H₄³⁺ as a triangle with a tail, lowest π state: a lower bound from the local energy of a combination of Slater functions

An electron moves around these fixed nuclei, with positions (x, y, z) in bohr:
  1: charge 1 at (0.5, 0, 0)
  2: charge 1 at (−1.93, 1.4, 0)
  3: charge 1 at (−1.93, −1.4, 0)
  4: charge 1 at (3.36, 0, 0)
E is the lowest level that is odd in z. In atomic units, without the constant repulsion between the nuclei, H = −∇²/2 + V, where V is the sum over the nuclei of −(charge)/(distance from the nucleus). The lowest such state is χ = z times a positive function, as it has no nodes beyond those that its symmetry forces. Since ∇²χ = 0, ∇²(χf) = χΔf, where Δf = ∇²f + 2∇χ·∇f/χ.
A variational calculation with many Gaussians gives E ≈ −0.9402 (computed). The task is to prove a lower bound without a basis set.

Terms that are alike share a coefficient, and are written as sums:
  Σ is over all the nuclei
  Σ_A is over nucleus 1
  Σ_B is over nuclei 2 and 3
  Σ_K is over the pairs (1, 2) and (1, 3), 2.8 apart
  Σ_L is over the pair (2, 3), 2.8 apart
  Σ_M is over the pair (1, 4), 2.9 apart
  Σ_T is over the triple (1, 2, 3)
Inside a sum, a, b and d are the electron's distances from the first, second and third nucleus. So |∇a| = 1 and Δa = 4/a, and c = ∇a·∇b is the cosine of the angle between the directions to the two nuclei. Also r² = x² + y² + z².

For a positive function P, which may have cusps but no kink across a surface, the local energy of φ = χP is
  W = Hφ/φ = V − ΔP/(2P).
For any state ψ of this symmetry, integration by parts gives ⟨ψ|H − W|ψ⟩ = ∫|∇ψ − ψ∇φ/φ|²/2 ≥ 0, so E ≥ inf W (Barta's inequality). If P is a linear combination of fixed functions, W ≥ a given bound is one linear constraint on the coefficients for each point, so the best bound comes from linear programs, and needs no integrals. Only a few constraints are active. Adding a multiple of f to P changes W at the rate ((V − W)f − Δf/2)/P. The sum of these rates, weighted by the active constraints' Lagrange multipliers, is the rate at which the best bound starts to change, so it gives the coefficient's sign. The exception is an f that outgrows P far away, as a negative coefficient would then make P negative. Limits are for ε → 0⁺. Where W diverges, the constraint is that its leading coefficient is not negative, and the rates are those of that coefficient. The rates use the printed coefficients. Multipliers and optimized values are only computed. The multipliers add up to 1, apart from those where W diverges, and negligible ones are left out. “Proved” means that P > 0 and W ≥ the bound were verified for all configurations by interval arithmetic on boxes, with 1/r as a coordinate far away, and with each pole bounded through its coefficient. Proved bounds are rounded down, and the gaps and their percentages come from the bounds and E as printed.

Far away, W tends to −k²/2 if P falls off as exp(−kr), so the bound can only approach E if k ≤ √(−2E) ≈ 1.37. Start with equal orbitals on all the nuclei, P = Σ(exp(−1.2a)). At a nucleus, W has a pole with coefficient 2.4/P minus the charge. For one nucleus of each kind:
  nucleus 1: P ≈ 1.101, coefficient 1.180
  nucleus 2: P ≈ 1.071, coefficient 1.241
  nucleus 4: P ≈ 1.035, coefficient 1.319
No pole is negative, and E ≥ −1.33 is proved, which leaves a gap of 0.39 to the computed E. W is lowest at (−1.1, 0, 0), 1.6 from nuclei 1, 2 and 3, which is constraint (1).

Each new term comes from a scan of simple ones, with exponents and constants sized from the variational calculation. Every candidate in turn is added, with all the coefficients roughly optimized, and is set aside if that fails or makes them very large. One of the rest is picked by how close its bound comes to the computed E, with a penalty for a long formula. The other candidates shown are sampled afterwards, favouring those that gain, but leaving out any that beat it or nearly tie. Pairs of the candidates shown are tried too, though some may be skipped. A pair is kept only if it looks clearly better than those tried that include the term picked and have no tiny coefficient. The search also tries dropping a term that it added earlier. These tries are reported only when they are adopted.

Round 1. About 110 candidates are tried for a term βf, including these:
  f = Σ_K((a + b)² exp(−0.6a − 0.6b)), Δf = Σ_K((8(a + b)/a − 2.4(a + b)²/a + 8(a + b)/b − 2.4(a + b)²/b + 4(1 + c) − 4.8(1 + c)(a + b) + 0.72(1 + c)(a + b)²) exp(−0.6a − 0.6b)). It outgrows P far away, so β ≥ 0.
  f = Σ_K(exp(−1.2a − 0.6b)), Δf = Σ_K((−4.8/a − 2.4/b + 1.8 + 1.44c) exp(−1.2a − 0.6b)).
  f = exp(−2√(5 + r²)), Δf = (4r²/(5 + r²) + 2r²/((5 + r²)√(5 + r²)) − 10/√(5 + r²)) exp(−2√(5 + r²)).
  f = Σ_A(a exp(−4a)), Δf = Σ_A((4/a − 24 + 16a) exp(−4a)).
  f = Σ_M((b − a) exp(−1.2b)), Δf = Σ_M((−4/a + 4/b − 7.2 + 4.8a/b − 1.44a + 1.44b + 2.4c) exp(−1.2b)).
  f = Σ_K(exp(−0.6a − 0.6b)), Δf = Σ_K((−2.4/a − 2.4/b + 0.72(1 + c)) exp(−0.6a − 0.6b)).
  f = z² exp(−2√(5 + r²)), Δf = (6 + 4r²z²/(5 + r²) + 2r²z²/((5 + r²)√(5 + r²)) − 18z²/√(5 + r²)) exp(−2√(5 + r²)).
With all the coefficients optimized again:
  f | rate at (1) | best β | bound
  Σ_K((a + b)² exp(−0.6a − 0.6b)) | −4.9 | no gain (meaning under about 1% of what is left to gain)
  Σ_K(exp(−1.2a − 0.6b)) | 0.24 | 2.1 | −1.17
  exp(−2√(5 + r²)) | 0.012 | 42 | −1.18
  Σ_A(a exp(−4a)) | −0.012 | −2.4 | −1.29
  Σ_M((b − a) exp(−1.2b)) | −0.020 | −0.30 | −1.32
  Σ_K(exp(−0.6a − 0.6b)) | 0.37 | 1.6 | −1.09
  z² exp(−2√(5 + r²)) | −0.047 | −1.5 | −1.26
Keep Σ_K(exp(−0.6a − 0.6b)), so that P = Σ(exp(−1.2a)) + β Σ_K(exp(−0.6a − 0.6b)).
With β = 1.6, E ≥ −1.094 is proved, which leaves a gap of 0.15.
At the optimum, the active constraints are:
  (1) (−1.8, 0, 0), 1.4 from nuclei 2 and 3: multiplier 0.55
  (2) (1.9, 1, 0), 1.7 from nucleus 1: multiplier 0.45

Round 2. About 110 candidates are tried for a term γf, including these:
  f = exp(−1.2√(20 + r²)), Δf = (1.44r²/(20 + r²) + 1.2r²/((20 + r²)√(20 + r²)) − 6/√(20 + r²)) exp(−1.2√(20 + r²)).
  f = Σ_A(exp(−2a)), Δf = Σ_A((4 − 8/a) exp(−2a)).
  f = x² exp(−2√(5 + r²)), Δf = (2 + 4r²x²/(5 + r²) + 2r²x²/((5 + r²)√(5 + r²)) − 18x²/√(5 + r²)) exp(−2√(5 + r²)).
  f = Σ_T(exp(−0.4a − 0.4b − 0.4d)).
  f = Σ_M(exp(−a − b)), Δf = Σ_M((−4/a − 4/b + 2 + 2c) exp(−a − b)).
  f = exp(−1.2√(5 + r²)), Δf = (1.44r²/(5 + r²) + 1.2r²/((5 + r²)√(5 + r²)) − 6/√(5 + r²)) exp(−1.2√(5 + r²)).
  f = x² exp(−1.2√(5 + r²))/(5 + r²), Δf = (2/(5 + r²) − 10.8x²/((5 + r²)√(5 + r²)) − 18x²/(5 + r²)² + 1.44r²x²/(5 + r²)² + 6r²x²/((5 + r²)²√(5 + r²)) + 8r²x²/(5 + r²)³) exp(−1.2√(5 + r²)).
With all the coefficients optimized again:
  f | rates at (1), (2) | weighted sum | best γ | bound
  exp(−1.2√(20 + r²)) | −0.0018, −0.00066 | −0.0013 | −4.5 | −1.089
  Σ_A(exp(−2a)) | −0.016, −0.019 | −0.017 | −0.47 | −1.088
  x² exp(−2√(5 + r²)) | 0.013, 0.020 | 0.016 | 7.9 | −1.050
  Σ_T(exp(−0.4a − 0.4b − 0.4d)) | 0.079, −0.017 | 0.036 | 0.71 | −1.082
  Σ_M(exp(−a − b)) | −0.0013, 0.094 | 0.042 | 0.87 | −1.084
  exp(−1.2√(5 + r²)) | −0.011, −0.00050 | −0.0063 | no gain
  x² exp(−1.2√(5 + r²))/(5 + r²) | 0.013, 0.022 | 0.017 | 4.7 | −1.054
Keep x² exp(−2√(5 + r²)), so that P = Σ(exp(−1.2a)) + β Σ_K(exp(−0.6a − 0.6b)) + γx² exp(−2√(5 + r²)).
With γ = 8 and β = 3.6, E ≥ −1.051 is proved, which leaves a gap of 0.11.
At the optimum, the active constraints are:
  (1) (0.4, 0, 2.4), 2.4 from nucleus 1: multiplier 0.507
  (2) (−2.5, 0, 0), 1.5 from nuclei 2 and 3: multiplier 0.49
  (3) (2, 0, 0), 1.4 from nucleus 4: multiplier 0.003

Round 3. So far k = 1.2. Try other values in P = Σ(exp(−ka)) + β Σ_K(exp(−0.5ka − 0.5kb)) + γx² exp(−2√(5 + r²)), optimizing the coefficients for each:
  k = 0.98: −1.084
  k = 1: −1.076
  k = 1.1: −1.052
  k = 1.2: −1.050
  k = 1.3: −1.089
So k stays at 1.2.

Round 4. About 110 candidates are tried for a term δf, including these:
  f = Σ_A(a exp(−4a)).
  f = Σ_M((a + b) exp(−0.6a − 0.6b)), Δf = Σ_M((4/a − 2.4(a + b)/a + 4/b − 2.4(a + b)/b − 2.4(1 + c) + 0.72(1 + c)(a + b)) exp(−0.6a − 0.6b)). It outgrows P far away, so on its own it needs δ ≥ 0.
  f = Σ_T(exp(−0.4a − 0.4b − 0.4d)).
  f = exp(−1.2√(5 + r²)).
  f = Σ_B(a exp(−4a)), Δf = Σ_B((4/a − 24 + 16a) exp(−4a)).
  f = Σ_K(exp(−a − b)), Δf = Σ_K((−4/a − 4/b + 2 + 2c) exp(−a − b)).
With all the coefficients optimized again:
  f | rates at (1), (2), (3) | weighted sum | best δ | bound
  Σ_A(a exp(−4a)) | −0.0020, −0.00010, −0.0092 | −0.0011 | −2.6 | −1.048
  Σ_M((a + b) exp(−0.6a − 0.6b)) | 0.072, −0.036, −0.097 | 0.019 | no gain
  Σ_T(exp(−0.4a − 0.4b − 0.4d)) | 0.0028, 0.030, −0.016 | 0.016 | no gain
  exp(−1.2√(5 + r²)) | 0.016, −0.0076, −0.0095 | 0.0044 | 11 | −1.033
  Σ_B(a exp(−4a)) | −0.000064, −0.014, −0.0000041 | −0.0069 | no gain
  Σ_K(exp(−a − b)) | −0.0072, −0.0040, −0.0095 | −0.0056 | −7.7 | −1.024
Some of their pairs, including the one that looked best, as δf + ηg:
  f | g | best δ, η | bound
  Σ_B(a exp(−4a)) | Σ_K(exp(−a − b)) | −1.3, −5.3 | −1.021
  Σ_M((a + b) exp(−0.6a − 0.6b)) | Σ_T(exp(−0.4a − 0.4b − 0.4d)) | 0.12, 0.073 | −1.048
  Σ_T(exp(−0.4a − 0.4b − 0.4d)) | exp(−1.2√(5 + r²)) | 2.4, 9.1 | −1.002
  Σ_A(a exp(−4a)) | Σ_B(a exp(−4a)) | −2.5, −2.5 | −1.041
Keep Σ_T(exp(−0.4a − 0.4b − 0.4d)) and exp(−1.2√(5 + r²)), so that P = Σ(exp(−1.2a)) + β Σ_K(exp(−0.6a − 0.6b)) + γx² exp(−2√(5 + r²)) + δ Σ_T(exp(−0.4a − 0.4b − 0.4d)) + η exp(−1.2√(5 + r²)).
With η = 9, δ = 2.4, γ = 20 and β = 2.1, E ≥ −1.004 is proved, which leaves a gap of 0.064.
At the optimum, the active constraints are:
  (1) (0.1, 1.9, 1), 2.2 from nucleus 1: multiplier 0.59
  (2) (2.15, 0, 0), 1.2 from nucleus 4: multiplier 0.22
  (3) (−2.9, 0, 0), 1.7 from nuclei 2 and 3: multiplier 0.19

Round 5. About 110 candidates are tried for a term ζf, including these:
  f = Σ_M(a exp(−1.2b)), Δf = Σ_M((4/a − 4.8a/b + 1.44a − 2.4c) exp(−1.2b)). It outgrows P far away, so ζ ≥ 0.
  f = Σ_M(a² exp(−1.2b)), Δf = Σ_M((10 − 4.8a²/b + 1.44a² − 4.8ac) exp(−1.2b)). It outgrows P far away, so ζ ≥ 0.
  f = Σ_L(exp(−0.96a − 0.24b) + exp(−0.24a − 0.96b)), Δf = Σ_L((−3.84/a − 0.96/b + 0.0576(17 + 8c)) exp(−0.96a − 0.24b) + (−0.96/a − 3.84/b + 0.0576(17 + 8c)) exp(−0.24a − 0.96b)).
  f = Σ_M(b exp(−1.2a)), Δf = Σ_M((4/b − 4.8b/a + 1.44b − 2.4c) exp(−1.2a)). It outgrows P far away, so ζ ≥ 0.
  f = Σ_M(exp(−0.6a − 0.6b)/(a + b)), Δf = Σ_M((−2.4/(a(a + b)) − 2.4/(b(a + b)) + 0.72(1 + c)/(a + b) − 4/(a(a + b)²) − 4/(b(a + b)²) + 2.4(1 + c)/(a + b)² + 4(1 + c)/(a + b)³) exp(−0.6a − 0.6b)).
  f = Σ_M((a − b)² exp(−0.6a − 0.6b)), Δf = Σ_M((8(a − b)/a − 2.4(a − b)²/a − 8(a − b)/b − 2.4(a − b)²/b + 4(1 − c) + 0.72(1 + c)(a − b)²) exp(−0.6a − 0.6b)).
With all the coefficients optimized again:
  f | rates at (1), (2), (3) | weighted sum | best ζ | bound
  Σ_M(a exp(−1.2b)) | −0.017, −0.45, −0.0017 | −0.11 | no gain
  Σ_M(a² exp(−1.2b)) | −0.054, −2.0, −0.0051 | −0.47 | no gain
  Σ_L(exp(−0.96a − 0.24b) + exp(−0.24a − 0.96b)) | −0.014, −0.012, 0.11 | 0.01 | 0.51 | −0.999
  Σ_M(b exp(−1.2a)) | 0.030, −0.45, −0.062 | −0.093 | no gain
  Σ_M(exp(−0.6a − 0.6b)/(a + b)) | −0.0022, 0.12, −0.00037 | 0.025 | 2.7 | −0.986
  Σ_M((a − b)² exp(−0.6a − 0.6b)) | 0.014, −0.66, −0.018 | −0.14 | −0.16 | −0.984
Keep Σ_M((a − b)² exp(−0.6a − 0.6b)), so that P = Σ(exp(−1.2a)) + β Σ_K(exp(−0.6a − 0.6b)) + γx² exp(−2√(5 + r²)) + δ Σ_T(exp(−0.4a − 0.4b − 0.4d)) + η exp(−1.2√(5 + r²)) + ζ Σ_M((a − b)² exp(−0.6a − 0.6b)).
With ζ = −0.16, η = 8.4, δ = 4, γ = 4 and β = 0.8, E ≥ −0.985 is proved, which leaves a gap of 0.045.
At the optimum, the active constraints are:
  (1) (0.4, 2.3, 0), 2.3 from nucleus 1: multiplier 0.6
  (2) (−2.9, 0, 0), 1.7 from nuclei 2 and 3: multiplier 0.26
  (3) (1.23, 0.33, 0), 0.80 from nucleus 1: multiplier 0.09
  (4) (2.1, 1.6, 0), 2.0 from nucleus 4: multiplier 0.05

Round 6. About 110 candidates are tried for a term κf, including these:
  f = Σ_L(b exp(−1.2a) + a exp(−1.2b)), Δf = Σ_L((4/b − 4.8b/a + 1.44b − 2.4c) exp(−1.2a) + (4/a − 4.8a/b + 1.44a − 2.4c) exp(−1.2b)). It outgrows P far away, so κ ≥ 0.
  f = Σ_L((a − b)² exp(−0.6a − 0.6b)), Δf = Σ_L((8(a − b)/a − 2.4(a − b)²/a − 8(a − b)/b − 2.4(a − b)²/b + 4(1 − c) + 0.72(1 + c)(a − b)²) exp(−0.6a − 0.6b)).
  f = Σ_L(exp(−a − b)), Δf = Σ_L((−4/a − 4/b + 2 + 2c) exp(−a − b)).
With all the coefficients optimized again:
  f | rates at (1), (2), (3), (4) | weighted sum | best κ | bound
  Σ_L(b exp(−1.2a) + a exp(−1.2b)) | −0.0081, −0.54, −0.12, −0.055 | −0.16 | no gain
  Σ_L((a − b)² exp(−0.6a − 0.6b)) | 0.0017, −0.48, −0.0095, −0.0074 | −0.13 | −0.25 | −0.964
  Σ_L(exp(−a − b)) | −0.0020, 0.047, −0.0015, −0.00040 | 0.011 | 1.4 | −0.979
Keep Σ_L((a − b)² exp(−0.6a − 0.6b)), so that P = Σ(exp(−1.2a)) + β Σ_K(exp(−0.6a − 0.6b)) + γx² exp(−2√(5 + r²)) + δ Σ_T(exp(−0.4a − 0.4b − 0.4d)) + η exp(−1.2√(5 + r²)) + ζ Σ_M((a − b)² exp(−0.6a − 0.6b)) + κ Σ_L((a − b)² exp(−0.6a − 0.6b)).
With κ = −0.26, ζ = −0.27, η = 7, δ = 0.2, γ = 5 and β = 2.4, E ≥ −0.965 is proved, which leaves a gap of 0.025.

Round 7. The term Σ_T(exp(−0.4a − 0.4b − 0.4d)) now adds little, as the others alone can reach −0.9639.
Drop it, so that P = Σ(exp(−1.2a)) + β Σ_K(exp(−0.6a − 0.6b)) + γx² exp(−2√(5 + r²)) + η exp(−1.2√(5 + r²)) + ζ Σ_M((a − b)² exp(−0.6a − 0.6b)) + κ Σ_L((a − b)² exp(−0.6a − 0.6b)).
With κ = −0.26, ζ = −0.3, η = 6.5, γ = 4.7 and β = 2.5, E ≥ −0.965 is proved, which leaves a gap of 0.025.
At the optimum, the active constraints are:
  (1) (−2.2, 1, 1.7), 1.8 from nucleus 2: multiplier 0.52
  (2) (0.3, 1.9, 1.8), 2.6 from nucleus 1: multiplier 0.47
  (3) (1, 0, 0.4), 0.64 from nucleus 1: multiplier 0.01

Round 8. About 110 candidates are tried for a term δf, including these:
  f = Σ_K(exp(−a − b)).
  f = Σ_K(exp(−1.2a − 0.6b)).
  f = Σ_A(exp(−4a)), Δf = Σ_A((16 − 16/a) exp(−4a)).
  f = Σ_K((a − b) exp(−1.2a)), Δf = Σ_K((4/a − 4/b − 7.2 + 4.8b/a + 1.44a − 1.44b + 2.4c) exp(−1.2a)).
  f = Σ_K(a exp(−1.2b)), Δf = Σ_K((4/a − 4.8a/b + 1.44a − 2.4c) exp(−1.2b)). It outgrows P far away, so δ ≥ 0.
With all the coefficients optimized again:
  f | rates at (1), (2), (3) | weighted sum | best δ | bound
  Σ_K(exp(−a − b)) | −0.0068, −0.0061, 0.011 | −0.0063 | −1.2 | −0.9579
  Σ_K(exp(−1.2a − 0.6b)) | −0.0095, −0.0095, 0.11 | −0.0083 | −0.73 | −0.9589
  Σ_A(exp(−4a)) | −0.000023, −0.00048, 0.18 | 0.0016 | no gain
  Σ_K((a − b) exp(−1.2a)) | 0.037, 0.082, −4.4 | 0.014 | no gain
  Σ_K(a exp(−1.2b)) | 0.18, −0.069, −0.10 | 0.060 | 0.052 | −0.9628
Keep Σ_K(exp(−a − b)), so that P = Σ(exp(−1.2a)) + β Σ_K(exp(−0.6a − 0.6b)) + γx² exp(−2√(5 + r²)) + η exp(−1.2√(5 + r²)) + ζ Σ_M((a − b)² exp(−0.6a − 0.6b)) + κ Σ_L((a − b)² exp(−0.6a − 0.6b)) + δ Σ_K(exp(−a − b)).
With δ = −1.2, κ = −0.26, ζ = −0.28, η = 6.3, γ = 5 and β = 2.9, E ≥ −0.9584 is proved, which leaves a gap of 0.018.

In all, P = Σ(exp(−1.2a)) + 2.9 Σ_K(exp(−0.6a − 0.6b)) + 5x² exp(−2√(5 + r²)) + 6.3 exp(−1.2√(5 + r²)) − 0.28 Σ_M((a − b)² exp(−0.6a − 0.6b)) − 0.26 Σ_L((a − b)² exp(−0.6a − 0.6b)) − 1.2 Σ_K(exp(−a − b))
gives E ≥ −0.9584. The gap is 1.9% of the binding energy, −E.